Bounds from concavity in the t–J model on a chain with four-rings, hexagons and six sites per cell at n = 3/4

Spin-½ electrons move on an infinite one-dimensional lattice with sites A, B, C, D, E and F in each cell, and the operators c are projected so that no site is doubly occupied. Each cell's bonds, with the far end's cell offset in brackets, are of four types:
  α: A–C, A–F, C–E, E–F
  β: B–D
  γ: C–D, D–F, B–A(1), B–E(1)
  δ: D–B(1)
Coordination numbers are 3 for A, C, E and F, and 4 for B and D.

  H = Σ_bonds [−t T_ij + J(S_i·S_j − (1/4) n_i n_j)],

with T_ij = Σ_σ (c†_iσ c_jσ + h.c.), n_i = n_i↑ + n_i↓ and S_i the spin at i. Here t = 1 and J = 0.4. There are n = 3/4 electrons per site, or 9/2 per cell, and e is the ground-state energy per site. What do energy bounds at other values of J prove about w = ⟨∂H/∂J⟩ per site, in any ground state at J = 0.4?

Bounds on e and w are rounded outwards (lower ones down, upper ones up). Gaps come from the printed numbers.

Here w = (2/3)⟨S_i·S_j on α bonds⟩ − (1/6)⟨n_i n_j on α bonds⟩ + (1/6)⟨S_i·S_j on β bonds⟩ − (1/24)⟨n_i n_j on β bonds⟩ + (2/3)⟨S_i·S_j on γ bonds⟩ − (1/6)⟨n_i n_j on γ bonds⟩ + (1/6)⟨S_i·S_j on δ bonds⟩ − (1/24)⟨n_i n_j on δ bonds⟩, averaged over equivalent terms. The ground state at J = 0.4 is a trial state at any other J, so e(J) ≤ e(0.4) + (J − 0.4)w. A lower bound at a larger J therefore limits w from below, and one at a smaller J from above.

Lower bounds come from Anderson's argument. In a symmetry-averaged state equivalent terms have equal means, so one cell of H − μ Σ n_i has the same mean as any cluster operator h with the same total coefficient for each type of term. That mean is at least the lowest level of h over all particle numbers. The equivalent sites are A ~ C ~ E ~ F and B ~ D. The coefficients are optimized on the sites A0 B0 C0 D0 B1, and then on D0 B1 D1 A2 B2 C2 D2 E2 F2 B3, there with T_ij and S_i·S_j allowed on further pairs, in 5 s a point. Sites are named by position, so B1 is site B of cell 1. Upper bounds are from matrix-product states of bond dimension up to 56. The gap between the two is given relative to the energy that the upper bound gains over uncorrelated sites, filled at random.

At J = 0.4, with sites numbered from 1 as listed, the coefficients on five sites, at μ = 1.55, round to
  h = −4 T_13 − T_24 − 4 T_34 − T_45 + 1.6 S_1·S_3 + 0.4 S_2·S_4 + 1.6 S_3·S_4 + 0.4 S_4·S_5 − 0.4 n_1 n_3 − 0.1 n_2 n_4 − 0.4 n_3 n_4 − 0.1 n_4 n_5 − 1.92 n_1 − 4.28 n_3 − 0.01 n_2 − 3.08 n_4 − 0.01 n_5.
With 0, 1, 2, … electrons the lowest levels are about 0.00, −9.19, −12.98, −13.226, −13.229, −12.20. The proved minimum gives e ≥ [−13.2293 + 1.55 × 4.5]/6 ≥ −1.043.

At J = 0.8, the coefficients on five sites, at μ = 0.71, round to
  h = −4 T_13 − T_24 − 4 T_34 − T_45 + 3.2 S_1·S_3 + 0.8 S_2·S_4 + 3.2 S_3·S_4 + 0.8 S_4·S_5 − 0.8 n_1 n_3 − 0.2 n_2 n_4 − 0.8 n_3 n_4 − 0.2 n_4 n_5 − 0.92 n_1 − 1.92 n_3 + 0.1 n_2 − 1.62 n_4 + 0.1 n_5.
The levels are about 0.00, −7.34, −10.81, −10.994, −10.996, −10.05. The proved minimum gives e ≥ [−10.9965 + 0.71 × 4.5]/6 ≥ −1.301.

The table's other lower bounds, including all those on 10 sites, come from separate certificates that are not shown. Unless stated otherwise, what follows uses the better lower bound in each row.
J | lower bound, 5 sites | lower bound, 10 sites | upper bound | uncorrelated sites | gap
0 | −0.794 | −0.653 | – | – | –
0.1 | −0.854 | −0.663 | – | – | –
0.2 | −0.916 | −0.686 | −0.654 | −0.047 | 5.3%
0.3 | −0.979 | −0.720 | – | – | –
0.4 | −1.043 | −0.765 | −0.720 | −0.094 | 7.2%
0.6 | −1.171 | −0.865 | – | – | –
0.8 | −1.301 | −0.970 | −0.927 | −0.188 | 5.8%
1.2 | −1.562 | −1.193 | – | – | –
1.6 | −1.825 | −1.438 | – | – | –

The chords from J = 0.4 are:
  to 0: w ≤ (−0.720 + 0.653)/0.4 ≤ −0.167
  to 0.1: w ≤ (−0.720 + 0.663)/0.3 ≤ −0.190
  to 0.2: w ≤ (−0.720 + 0.686)/0.2 ≤ −0.170
  to 0.3: w ≤ (−0.720 + 0.720)/0.1 ≤ 0.000
  to 0.6: w ≥ (−0.865 + 0.720)/0.2 ≥ −0.725
  to 0.8: w ≥ (−0.970 + 0.720)/0.4 ≥ −0.625
  to 1.2: w ≥ (−1.193 + 0.720)/0.8 ≥ −0.592
  to 1.6: w ≥ (−1.438 + 0.720)/1.2 ≥ −0.599
So −0.592 ≤ w ≤ −0.190, from J = 1.2 and 0.1. The trial state has −0.397 (uncertified). With five sites the range is −0.921 to 0.185. The short chord to 0.6 is not the best, and over so small a step the gap 0.045 amounts to 0.23 in w.

At J = 0.2 the best chords go to 0.8 and 0: w ≥ (−0.970 + 0.654)/0.6 ≥ −0.527 and w ≤ (−0.654 + 0.653)/0.2 ≤ −0.005, against −0.314 in the trial state.
At J = 0.8 the best chords go to 1.6 and 0.3: w ≥ (−1.438 + 0.927)/0.8 ≥ −0.639 and w ≤ (−0.927 + 0.720)/0.5 ≤ −0.414, against −0.542 in the trial state.
These two ranges overlap, so they do not prove that w changes at all. Concavity also fills in the table: e(0.5) is at least the average of −0.765 and −0.865, so at least −0.815, and at most −0.720 + 0.1 × (−0.190) ≤ −0.739.